Torsional levels of 3-chlorostyrene

Let φ be the C(on the substituted side)–C–C–C dihedral angle of 3-chlorostyrene (SMILES C=Cc1cccc(Cl)c1). In cm⁻¹, on 2π-periodic functions,

H = −(d/dφ)F(d/dφ) + V, F = 1.29 + 0.1 cos φ + 0.15 cos 2φ,
V = 457 − 12 cos φ − 584 cos 2φ + 139 cos 4φ.

V was fitted to MP2/def2-TZVP energies along a relaxed scan (rms error 20 cm⁻¹), and F to the inverse reduced moment of inertia; the rounded numbers define H. Let E₀ < E₁ < … be the levels whose states are even in φ. Bound the ground level E₀ and the spacings above it, and find what they prove about the shape of 3-chlorostyrene. All claims are about this model, not about experiment.

Bounds, including derived ones, the tabulated min U and any figure marked "at least", are rounded outwards (lower ones down, upper ones up). Percentages come from the printed numbers.

Between 0° and 180°, V peaks at 90° (1180.0). The well at 0° has V = 0.00 and V″ = 124.00, so its harmonic quantum is √(2·1.5400·124.00) = 19.54 and its harmonic ground level 9.77. The well at 180° has V = 24.00 and V″ = 100.00, so its harmonic quantum is √(2·1.3400·100.00) = 16.37 and its harmonic ground level 32.19.

For any S(φ), Barta's inequality with exp S gives E₀ ≥ min U, where U = V − (FS′)′ − FS′². A cosine series S makes U a polynomial in cos φ, whose minimum is checked by Sturm's theorem.

S = 8.6 cos φ gives U ≈ 412.07 − 3.40 cos φ − 540.98 cos 2φ + 3.78 cos 3φ + 141.77 cos 4φ, with the minima 12.24 at 10° and 12.17 at 173°.

S = 9 cos φ + 0.2 cos 2φ gives a U with the minima 12.70 at 12° and 12.81 at 173°.

S = 19.0937 cos φ + 3.79 cos 2φ − 2.636 cos 3φ gives a U with the minima 15.922 at 11°, 16.127 at 52° and 15.992 at 161°.

cosines in S | best min U found | distance to the upper bound 16.249465, relative to the zero-point energy 16.2 | time
1 | 12.1 | 26% | 80 ms
2 | 12.6 | 23% | 100 ms
3 | 15.92 | 2.0% | 100 ms
4 | 16.225 | 0.15% | 200 ms
6 | 16.2432 | 0.039% | 300 ms
8 | 16.24904 | 0.0026% | 700 ms

Excited levels need another argument. Keep cos mφ for m ≤ M. Within the omitted waves H ≥ 1.13m², and only the first 4 of them couple back, so a finite matrix bounds every level from below. That floor passes E₁ only from m ≈ √(38.55/1.13) = 5.8. The upper ends are Ritz values, and the results after this table use M = 30. Rows that would repeat the one above are left out.

M | E₀ | E₁ | time
6 | [−107, 19] | [−89, 41] | 6 ms
12 | [16.10, 16.26] | [33.5, 38.6] | 10 ms
18 | [16.249451, 16.249473] | [38.547241, 38.547272] | 20 ms
24 | [16.249464, 16.249465] | [38.547259, 38.547260] | 20 ms

In this table Barta's bound with 4 cosines is passed at M = 18. The lowest harmonic level, 9.77, is too low by at least 6.4.

With E₁ in [38.547259, 38.547260], the spacing E₁ − E₀ is 22.297 to 22.298. The same truncation works in the other sector, where the bounds are subtracted before rounding. Among sin mφ, the lowest level is 39.242 to 39.243 above E₀. E₀ is about 1163.8 below the lowest peak, at 90°.

Which levels belong to the well at 180°? A Ritz vector's residual, over the certified distance to the neighbouring levels, bounds the error in any probability (Davis–Kahan), here by 2×10⁻⁶. The weights from 90° to 180°, with its symmetric images, are:

level | energy | weight
E₀ | [16.249464, 16.249465] | ≤ 0.001
E₁ | [38.547259, 38.547260] | ≥ 0.999

So E₁ is the first of these levels to lie mostly in that range, and it is below the well's rim, 1180.0. That conformer of 3-chlorostyrene is 22.297 to 22.298 cm⁻¹ above the ground level. Against the well at 0°, the minima alone would say 24.00, and the harmonic levels 22.42.

Gaps and ratios use the printed bounds unless stated. Intermediate decimals and uncertified values are each rounded from full precision, but the harmonic levels and the differences between wells use the printed ones.